Nine spin-polarized electrons on Haldane's sphere at 2l = 15 with Coulomb repulsion

N = 9 spin-polarized electrons share the 16 orbitals of one Landau level on a sphere, a finite shell with l = 15/2. That is one flux quantum below the value 2l = (5/3) N + 1 of Jain's ν = 3/5 state. With n_m the number of pairs of angular momentum 2l − m (m odd), and Haldane's pseudopotentials V_m as coefficients,
H = 0.4781 n₁ + 0.3092 n₃ + 0.2526 n₅ + 0.2237 n₇ + 0.2068 n₉ + 0.1966 n₁₁ + 0.1908 n₁₃ + 0.1885 n₁₅.
These are the rounded values for 1/r (in units of e²/εℓ) in the n = 0 Landau level, with r the chord in magnetic lengths ℓ and radius √(15/2). There is no neutralizing background. Bound the ground-state energy E.

Bounds are rounded outwards (lower ones down, upper ones up), and the certificate's constant down. Gaps come from the printed numbers.

The 8 numbers n_m ≥ 0 sum to 36. Spread evenly over the pair states they give 10.891, the mean energy of all 11,440 states. The occupations 0111110000011110 of the L_z orbitals give E ≤ 10.445. An unrestricted determinant (0.1 s) gives E ≤ 10.383. The best vector in 468 occupation states (30 ms) gives E ≤ 10.244. Gaps to the best upper bound are given as shares of the 0.647 gained below that mean.

Minimizing ⟨H⟩ over mean n_m, under conditions that every state obeys, bounds E from below. The rank-k density multipole has the square G_k = 9 + 2 Σ R_k(m) n_m ≥ 0, where the 6j symbol in R_k(m) = 16(−1)^m{15/2 15/2 15−m; 15/2 15/2 k} makes it a polynomial in x = (15 − m)(16 − m)/127.5 − 1: R₁ = x, R₂ = (255 x² + 2 x − 85)/168. The seven holes form h_m = n_m − (1/8) w_m ≥ 0 pairs in a channel of w_m states, so n₁ ≥ 29/8, n₃ ≥ 25/8, n₅ ≥ 21/8 and so on.
With G₁ alone, the minimum 9.162 has n₃ ≈ 1.22 and n₅ ≈ 34.78, where R₁ ≈ 0.224, −0.137 and G₁ = 0. Dually, with rounded multipliers, every V_m ≥ 0.2741 + 0.1569 R₁, and Σ R_k n_m ≥ −4.5, so E ≥ 36·0.2741 − 4.5·0.1569 ≥ 9.161.
With G₁ and G₂ alone, the minimum 9.726 has n₃ ≈ 20.15, n₅ ≈ 7.94 and n₁₅ ≈ 7.91, where R₂ ≈ −0.427, −0.479, 1.000 and G₁ = G₂ = 0. Dually, again with rounded multipliers, every V_m ≥ 0.2945 + 0.1505 R₁ + 0.0445 R₂, so E ≥ 36·0.2945 − 4.5·0.1950 ≥ 9.724.
With G₁, …, G₃ alone, the minimum 9.971 has n₁ ≈ 2.09, n₃ ≈ 19.41, n₉ ≈ 11.79 and n₁₁ ≈ 2.71, where R₃ ≈ −0.282, −0.334, 0.268, −0.221 and G₁ = G₂ = G₃ = 0.
With G₁, …, G₈ alone, the minimum 10.001 has n₁ ≈ 2.59, n₃ ≈ 17.24, n₅ ≈ 2.59, n₇ ≈ 1.11, n₉ ≈ 7.66 and n₁₁ ≈ 4.81, where R₈ ≈ −0.075, −0.372, 0.304, −0.324, 0.317, −0.156 and G₁ = G₂ = G₃ = G₇ = G₈ = 0.
Each row gives the bound, and the multipole that its minimum violates most, both from unrounded n_m.
conditions | E ≥ | gap | worst multipole | time
G_k, k ≤ 1 | 9.162 | 167% | G₂ = −25 | <1 ms
G_k, k ≤ 2 | 9.726 | 80% | G₉ = −19 | <1 ms
G_k, k ≤ 3 | 9.971 | 42% | G₇ = −5.9 | <1 ms
G_k, k ≤ 4 | 9.971 | 42% | G₇ = −5.9 | <1 ms
G_k, k ≤ 5 | 9.971 | 42% | G₇ = −5.9 | <1 ms
G_k, k ≤ 6 | 9.971 | 42% | G₇ = −5.9 | <1 ms
G_k, k ≤ 8 | 10.001 | 38% | G₉ = −3.0 | 1 ms
G_k, k ≤ 10 | 10.030 | 33% | all ≥ 0 | 2 ms
all G_k, holes | 10.063 | 28% | all ≥ 0 | 4 ms
Onsager's choice, subtracting the potential's own multipole expansion, gives 8.917 (gap 205%).

A rounded certificate for the full linear program subtracts
0.0838 G₁ + 0.0326 G₂ + 0.007 G₃ + 0.0001 G₁₁ + 0.0604 h₁ + 0.0006 h₇ + 0.0007 h₁₅
from H, leaving the constant −0.89119 and pair energies ≥ 0.30424. So E ≥ 36·0.30424 − 0.89119 ≥ 10.061. The best trial state's excess of 0.183 over that sits, by unrounded values, in h₁ (48%), G₂ (18%), G₁ (18%) and G₃ (14%), with the other 2% in smaller terms. The unrounded certificate, which isn't printed, proves the stronger 10.063.

For cubic O, O†O + OO† has no three-body part, so it constrains the n_m too. Its positivity for O = a†a†a† (T1: 18 blocks up to 3×3, 30 ms) gives 10.092 (gap 23%). Adding O = a†a†a (T2: 22 blocks up to 8×8, 80 ms) gives 10.165 (gap 12%). In all, 10.165 ≤ E ≤ 10.244, with the lower bound from the run with T2, whose own certificate isn't printed.

The mean n_m at each optimum, and the structure factor from all the unrounded n_m (uncertified):
m | x | spread evenly | linear program | + T1, T2 | best trial
1 | 0.65 | 8.70 | 3.63 | 4.57 | 5.07
3 | 0.22 | 7.50 | 12.81 | 11.36 | 10.93
5 | −0.14 | 6.30 | 8.04 | 6.86 | 6.31
7 | −0.44 | 5.10 | 2.13 | 4.15 | 4.55
9 | −0.67 | 3.90 | 2.31 | 3.74 | 4.25
11 | −0.84 | 2.70 | 5.72 | 3.11 | 3.12
13 | −0.95 | 1.50 | 1.24 | 1.84 | 1.51
15 | −1.00 | 0.30 | 0.13 | 0.37 | 0.26
G_k/9 for k = 1, …, 12, linear program: 0, 0, 0, 1.43, 1.70, 0.29, 0.82, 0.20, 0.02, 0.28, 0, 0.68.
+ T1, T2: 0.00, 0.09, 0.27, 1.17, 1.20, 0.75, 0.47, 0.30, 0.22, 0.25, 0.38, 0.51.
Best trial: 0.04, 0.11, 0.39, 0.94, 1.20, 0.73, 0.44, 0.29, 0.25, 0.32, 0.43, 0.52.

Adding ⟨H⟩ ≤ 10.244 and extremizing each quantity proves that every ground state has 4.53 ≤ ⟨n₁⟩ ≤ 5.59, 8.62 ≤ ⟨n₃⟩ ≤ 12.15, 3.60 ≤ ⟨G₅⟩ ≤ 14.56 and G₁ ≤ 0.751. As L(L + 1) = 63.75 G₁, its angular momentum is L ≤ 11/2, out of a possible 63/2.